Free energy of the spin-½ XYZ model on the medial bow-tie lattice at T = 10

The infinite medial bow-tie lattice has sites A to E in each cell (x,y). The bonds are A–B, A–C, A–D(0,−1), A–E(0,−1), B–C, B–C(−1,0), B–D, C–E, D–E, D–E(−1,0) and their translates, where a bare letter means cell 0. Each site has Pauli matrices X, Y, Z, and H is the sum of XᵢXⱼ − 2 YᵢYⱼ + 3 ZᵢZⱼ over bonds. Bound f = −T ln tr e^(−H/T) per site.

Bounds are rounded outwards (lower ones down, upper ones up). Gaps and their scale Δ come from the printed numbers, and Δ is rounded up.

Cover the lattice with copies of a tile of N sites. The product of their Gibbs states gives Nf ≤ −T ln tr e^(−H_tile/T) + ⟨cut bonds⟩ (Gibbs–Bogoliubov). For a lower bound, put bonds related by H's symmetries in one class, and divide each coupling in the tile by the share of its class that the tiles keep. H is then the mean of that tiling's symmetric images, and as f is concave in H, Nf is at least the scaled tile's free energy.

The tile 1 = A, 2 = B, 3 = C, 4 = D, 5 = E has the trace 2e^(1.46) + 2e^(1.28) + 2e^(0.94) + 2e^(0.74) + 2e^(0.67) + … ≈ 45.896, and the cut bonds average zero, so f ≤ −7.6527. It lacks a class of bond, and so gives no lower bound.

These are the bounds from the most compact tiles found, with times that leave out that search.
N | bonds kept | f ≥ | f ≤ | time
5 | 6 of 10 | – | −7.6527 | 0.01 s
10 | 14 of 20 | −8.6244 | −7.7776 | 0.5 s

Now order the sites by y, then x, then letter. Give each a shield, a few earlier sites, and let h be its bonds to earlier sites. By strong subadditivity, f is at least the mean over sites of ⟨h⟩ − T[S(site and shield) − S(shield)]. Each term alone is at least −T ln λmax(R), where R is e^(−h/T) traced over the site.
A has the earlier neighbours E(0,−1), D(0,−1), and R has eigenvalues 2.000, 2.176, 2.385, 2.511. Its shield then grows by C(−1,0), E(−1,0).
B has the earlier neighbours A, C(−1,0), and R has eigenvalues 2.000, 2.176, 2.385, 2.511. Its shield then grows by E(−1,0), D(1,−1).
C has the earlier neighbours B, A, and R has eigenvalues 2.000, 2.176, 2.385, 2.511. Its shield then grows by D(1,−1), E(1,−1).
D has the earlier neighbours B, E(−1,0), and R has eigenvalues 2.000, 2.176, 2.385, 2.511. Its shield then grows by C, D(−1,0).
E has the earlier neighbours D, C, and R has eigenvalues 2.000, 2.176, 2.385, 2.511. Its shield then grows by D(1,−1), E(1,−1).
So −2 ln(2.511 × 2.511 × 2.511 × 2.511 × 2.511) gives f ≥ −9.21. The Markov entropy decomposition instead minimizes that mean over density matrices that agree wherever their images under H's symmetries overlap, with shields grown to k sites. Its gap to the best tiling's f ≤ −7.7776 is given relative to Δ = 1.22, the most that the best lower bound lets f lie below −T ln 2.
k | unknown averages | f ≥ | gap/Δ | time
2 | 21 | −8.3281 | 45% | 0.2 s
3 | 123 | −8.1616 | 31% | 0.3 s
4 | 534 | −8.1432 | 30% | 1 s

These are some uncertified averages in the density matrices that attain those bounds.
average | k = 2 | k = 3 | k = 4
⟨XX⟩ on A, B | −0.031 | −0.033 | −0.036
⟨YY⟩ on A, B | 0.215 | 0.195 | 0.196
⟨ZZ⟩ on A, B | −0.191 | −0.194 | −0.187
⟨XX⟩ on B, C | −0.025 | −0.032 | −0.033
⟨YY⟩ on B, C | 0.220 | 0.195 | 0.195
⟨ZZ⟩ on B, C | −0.263 | −0.216 | −0.220
⟨XX⟩ on B, C(−1,0) | −0.025 | −0.033 | −0.036
⟨YY⟩ on B, C(−1,0) | 0.215 | 0.168 | 0.165
⟨ZZ⟩ on B, C(−1,0) | −0.326 | −0.310 | −0.300

With translations as the only lattice symmetry, k = 3 gives −8.1717. For comparison, the high-temperature series −T ln 2 − 14T⁻¹ + 20T⁻² + (211/3)T⁻³ is no bound. It is set beside the bounds on f here.
T | k = 3 ≥ | tiles ≤ | series
40 | −28.066 | −27.962 | −28.062
20 | −14.521 | −14.319 | −14.504
10 | −8.162 | −7.777 | −8.061
5 | −5.568 | −4.912 | −4.903
5/2 | −4.817 | −3.879 | 0.368